Driven two-mode Jaynes–Cummings model with a Kerr term: bounds on ⟨a†²a²⟩

A doublet (σz = ±1, σ₊ = σ₋† = |↑⟩⟨↓|) couples to untruncated oscillators a and b. In units of a's quantum,
H = a†a + 0.5b†b + 0.25σz + 0.25a†²a² + 0.25(abσ₊ + a†b†σ₋) + 0.25(σ₊ + σ₋).
Enclose ⟨a†²a²⟩ in the lowest of the states that H connects to |0,0,↓⟩ (no quanta in a, none in b).

Bounds are rounded outwards (lower ones down, upper ones up), and pivots are rounded down. Widths come from the printed numbers.

abσ₊ annihilates |0,0,↓⟩, and σ₊ and a†b†σ₋ alternately generate |0,0,↓⟩, |0,0,↑⟩, |1,1,↓⟩, |1,1,↑⟩, |2,2,↓⟩, …. In this chain d(n) = ⟨n|H|n⟩ and β(n) = ⟨n−1|H|n⟩², counting sites from 0.
|j,j,↓⟩: d(2j) = j + 0.5j − 0.25 + 0.25j(j−1) = 0.25j² + 1.25j − 0.25, β(2j) = 0.0625j².
|j,j,↑⟩: d(2j+1) = j + 0.5j + 0.25 + 0.25j(j−1) = 0.25j² + 1.25j + 0.25, β(2j+1) = 0.0625.
Thus d = −0.25, 0.25, 1.25, 1.75, 3.25, 3.75, 5.75, 6.25, … and β = 0, 0.0625, 0.0625, 0.0625, 0.25, 0.0625, 0.5625, 0.0625, ….

The lowest state is a trial state for H + εa†²a², whose lowest level therefore obeys E(ε) ≤ E(0) + ε⟨a†²a²⟩. So E(0) is needed from above, and E(±ε) from below. The state ψ = (100, −44, 7, −1) has Σψ² = 11986 and Σdψ² = −2500 + 484 + 61.25 + 1.75 = −1953, and the links subtract 2(4400√0.0625 + 308√0.0625 + 7√0.0625) ≥ 2357.5, so ⟨H⟩ ≤ (−1953 − 2357.5)/11986 ≤ −0.3596. Its own value of a†²a², (0)/11986 ≈ 0, is no bound.

For ε = 0.05, d(2j) = 0.3j² + 1.2j − 0.25 and d(2j+1) = 0.3j² + 1.2j + 0.25. For any weight q > 0, a link can lower the energy by at most qψ(n)² + (β/q)ψ(n−1)², by a completed square. So H ≥ diag R, with R(n) = d(n) − q(n) − β(n+1)/q(n+1) and q(0) = 0. The weights q(2j) = 1.25j and q(2j+1) = 1.25 give
R(2j) = 0.3j² + 1.2j − 0.25 − 1.25j − 0.05 = 0.3j² − 0.05j − 0.3,
R(2j+1) = 0.3j² + 1.2j + 0.25 − 1.25 − 0.05(j+1) = 0.3j² + 1.15j − 1.05.
Beyond site 3, R(n) ≥ R(4) = 0.8 ≥ x = −0.3598, so there the pivots of H − x, eliminated inwards by p(n) = d(n) − x − β(n+1)/p(n+1), are at least q(n). From q(4) = 2.5, rounding down:
p(3): 2.1098 − 0.25/2.5 → 2.0098
p(2): 1.6098 − 0.0625/2.0098 → 1.5787
p(1): 0.6098 − 0.0625/1.5787 → 0.5702
p(0): 0.1098 − 0.0625/0.5702 → 0.0001
All are positive, so E(0.05) ≥ −0.3598.

For ε = −0.05, d(2j) = 0.2j² + 1.3j − 0.25 and d(2j+1) = 0.2j² + 1.3j + 0.25. The same q gives R(2j) = 0.2j² + 0.05j − 0.3 and R(2j+1) = 0.2j² + 1.25j − 1.05. Beyond site 3, R(n) ≥ R(4) = 0.6 ≥ x = −0.3598, and from q(4) = 2.5:
p(3): 2.1098 − 0.25/2.5 → 2.0098
p(2): 1.6098 − 0.0625/2.0098 → 1.5787
p(1): 0.6098 − 0.0625/1.5787 → 0.5702
p(0): 0.1098 − 0.0625/0.5702 → 0.0001
So E(−0.05) ≥ −0.3598.

Hence ⟨a†²a²⟩ ≥ (−0.3598 + 0.3596)/0.05 = −0.004 (which is trivial) and ⟨a†²a²⟩ ≤ (−0.3596 + 0.3598)/0.05 = 0.004. With more digits in the energies, and ⟨a†²a²⟩ ≈ 2.35e-6 as the scale:
last site kept | ε | lower | upper | width/⟨a†²a²⟩
1 | ±0.1 | −0.08 | 0.08 | 68085
1 | ±0.01 | −0.78 | 0.78 | 663830
1 | ±0.001 | −7.8 | 7.8 | 6638298
3 | ±0.1 | −0.00006 | 0.00006 | 51
3 | ±0.01 | −0.0006 | 0.0006 | 511
3 | ±0.001 | −0.006 | 0.006 | 5106
5 | ±0.1 | 0.00000221 | 0.00000251 | 0.13
5 | ±0.01 | 0.00000226 | 0.00000245 | 0.081
5 | ±0.001 | 0.0000015 | 0.0000032 | 0.72

The curvature −E″(0) ≈ 2.7e-6 adds about 2.7e-6|ε| to the width at small ε, while errors in the energies are divided by |ε|. From the row with last site 5 and ε = ±0.01, 0.00000226 ≤ ⟨a†²a²⟩ ≤ 0.00000245.